Three qubits on a triangle with Heisenberg exchange, and one mode with anisotropic coupling

With Pauli matrices X, Y, Z and an untruncated oscillator a, in units of a's quantum,
H = 0.5(Z₁ + Z₂) + Z₃ − 0.5(X₁X₂ + Y₁Y₂ + Z₁Z₂ + X₁X₃ + Y₁Y₃ + Z₁Z₃ + X₂X₃ + Y₂Y₃ + Z₂Z₃) + a†a + [(0.4(X₁ + X₂ + X₃) − 0.2i(Y₁ + Y₂ + Y₃))a† + h.c.].
Bound the ground energy E from below, by sums of squares and by constraints on the ground state's moments.

Bounds are rounded outwards (lower ones down, upper ones up). Gaps and percentages come from the printed numbers, unless stated otherwise.

H is real and commutes with Z₁Z₂Z₃(−1)^(a†a) and the relabelling (2 → 1, 1 → 2). A Ritz state with up to 12 quanta gives E ≤ −3.68631448, which is S ≈ 0.186 below the uncoupled level at −3.500. Dropping the square A†A with A = 0.4(X₁ + X₂ + X₃) − 0.2i(Y₁ + Y₂ + Y₃) + a leaves −0.6 + 0.34(Z₁ + Z₂) + 0.84Z₃ − 0.82(X₁X₂ + X₁X₃ + X₂X₃) − 0.58(Y₁Y₂ + Y₁Y₃ + Y₂Y₃) − 0.5(Z₁Z₂ + Z₁Z₃ + Z₂Z₃), so E ≥ −3.7514, a gap of 0.35 S.

Any other squares A†A may be dropped too, if what remains acts on the qubits alone. Letting A combine a, a† and qubit operators of the same symmetry gives −3.6975, closing 83% of that gap. Further terms in A, the best pair first, with the runners-up in brackets:
X₁X₂a and X₁X₂a†: −3.6898, 95% closed (in their place, the pair with Z₁Z₂a would reach about −3.6908 and that with Z₁Z₂Z₃a −3.6909).
Z₃a and Z₃a†: −3.6892, 96% closed (in their place, the pair with X₁X₂Z₃a would reach about −3.6892 and that with Y₁Y₂Z₃a −3.6892).
(X₁X₃a + X₂X₃a) and (X₁X₃a† + X₂X₃a†): −3.6879, 98% closed (in their place, the pair with (i(X₁Y₃a + X₂Y₃a)) would reach about −3.6884 and that with X₁X₂Z₃a −3.6891).
(i(X₁Y₃a + X₂Y₃a)) and (i(X₁Y₃a† + X₂Y₃a†)): −3.68730, 98% closed (in their place, the pair with X₁X₂Z₃a would reach about −3.68730 and that with Z₁Z₂Z₃a −3.68778).

Allowing every A that is linear in the oscillator is the same as minimizing ⟨H⟩ over moments of degree 2 with all ⟨A†A⟩ ≥ 0, and gives −3.6863167. An eigenstate also has ⟨[H, O]⟩ = 0, which that optimum violates. Of the most violated cases, these four gain most, with shares from unrounded bounds:
[H, X₁Z₂Z₃a] = −0.4Z₂Z₃ + 0.2(X₁X₂Z₃ + X₁Z₂X₃ − Z₁Z₂Z₃) − 0.4i(X₁Y₂Z₃ + X₁Z₂Y₃) − i(Y₁Z₂a + Y₁Z₃a − Y₂Z₃a − Z₂Y₃a) − X₁Z₂Z₃a + iY₁Z₂Z₃a − 0.4(X₁X₂Z₃a² − X₁X₂Z₃a†a + X₁Z₂X₃a² − X₁Z₂X₃a†a − Z₁Z₂Z₃a² + Z₁Z₂Z₃a†a) − 0.8i(X₁Y₂Z₃a² + X₁Y₂Z₃a†a + X₁Z₂Y₃a² + X₁Z₂Y₃a†a) has the mean −4.3e-4. Imposed alone, it closes 3.8% of what is left.
[H, X₁Z₂a] = −0.4Z₂ + 0.2(X₁X₂ − Z₁Z₂) − 0.4iX₁Y₂ − 0.4X₁Z₂X₃ + 0.2iX₁Z₂Y₃ − i(Y₁a − Y₂a) − X₁Z₂a + iY₁Z₂a − i(X₁X₂Y₃a − X₁Y₂X₃a + Y₁Z₂Z₃a − Z₁Z₂Y₃a) − 0.4(X₁X₂a² − X₁X₂a†a − Z₁Z₂a² + Z₁Z₂a†a) − 0.8i(X₁Y₂a² + X₁Y₂a†a) has the mean 3.3e-4. Imposed alone, it closes 2.4% of what is left.
[H, X₁X₂X₃a] = −0.4(X₁X₂ + X₁X₃ + X₂X₃) − 0.2(X₁X₂Z₃ + X₁Z₂X₃ + Z₁X₂X₃) − X₁X₂X₃a + 2iX₁X₂Y₃a + i(X₁Y₂X₃a + Y₁X₂X₃a) + 0.4(X₁X₂Z₃a² − X₁X₂Z₃a†a + X₁Z₂X₃a² − X₁Z₂X₃a†a + Z₁X₂X₃a² − Z₁X₂X₃a†a) has the mean 3.5e-4. Imposed alone, it closes 2.1% of what is left.
[H, X₁a] = −0.4 − 0.2Z₁ − 0.4(X₁X₂ + X₁X₃) + 0.2i(X₁Y₂ + X₁Y₃) − X₁a + iY₁a − i(Y₁Z₂a − Z₁Y₂a + Y₁Z₃a − Z₁Y₃a) + 0.4(Z₁a² − Z₁a†a) has the mean 2.2e-4. Imposed alone, it closes 2.0% of what is left.
A ground state has ⟨O†[H, O]⟩ ≥ 0 as well, since O cannot lower its energy. One case limits the fourth moment:
O = a²: ⟨0.8(X₁a†²a + X₂a†²a + X₃a†²a) − 0.4i(Y₁a†²a + Y₂a†²a + Y₃a†²a) + 2a†²a²⟩ ≤ 0.

In the table O runs over the products whose commutator fits the degree, and ⟨Oᵢ†[H, Oⱼ]⟩ is a positive matrix. A row keeps the bound from a subset of its constraints if that came out higher.
constraints | moments | lower bound | gap/S | time
degree 2: squares | 67 | −3.6863167 | 1.2e-5 | 30 ms
and [H, O] | 67 | −3.68631465 | 9.1e-7 | 30 ms
and O†[H, O] | 67 | −3.68631465* | 9.1e-7 | 0.2 s
degree 4: squares alone | 161 | −3.6863167 | 1.2e-5 | 0.1 s
and O†[H, O] for O = a² | 161 | −3.6863158 | 7.1e-6 | 0.2 s
and [H, O] | 161 | −3.68631454 | 3.2e-7 | 0.1 s
and O†[H, O] | 161 | −3.68631454* | 3.2e-7 | 4 s
*Proved, but the solver was too inaccurate to tell whether these constraints give more.
Squares of degree 4 alone gain nothing, as their quartic terms cannot cancel. The solver's residuals are bounded with the ground state's ‖aᵏψ‖ ≤ 1.8ᵏ, which follows from taking those powers for O. Maximizing ⟨H⟩ under the last row's constraints gives E ≤ −3.6836 with no trial state.

With ⟨H⟩ held below the Ritz bound, the sixth row encloses these moments of the equal mixture of ground states:
moment | first row's optimum (uncertified) | proved
⟨Z₁⟩ | −0.763 | [−0.7637, −0.7635]
⟨Z₃⟩ | −0.826 | [−0.8266, −0.8264]
⟨X₁X₂⟩ | 0.466 | [0.4654, 0.4656]
⟨Y₁Y₂⟩ | −0.098 | [−0.0983, −0.0982]
⟨Z₁Z₂⟩ | 0.633 | [0.6326, 0.6329]
⟨X₁X₃⟩ | 0.404 | [0.4034, 0.4036]
⟨Y₁Y₃⟩ | −0.074 | [−0.0740, −0.0739]
⟨Z₁Z₃⟩ | 0.664 | [0.6644, 0.6646]
⟨X₁a⟩ | −0.548 | [−0.5481, −0.5479]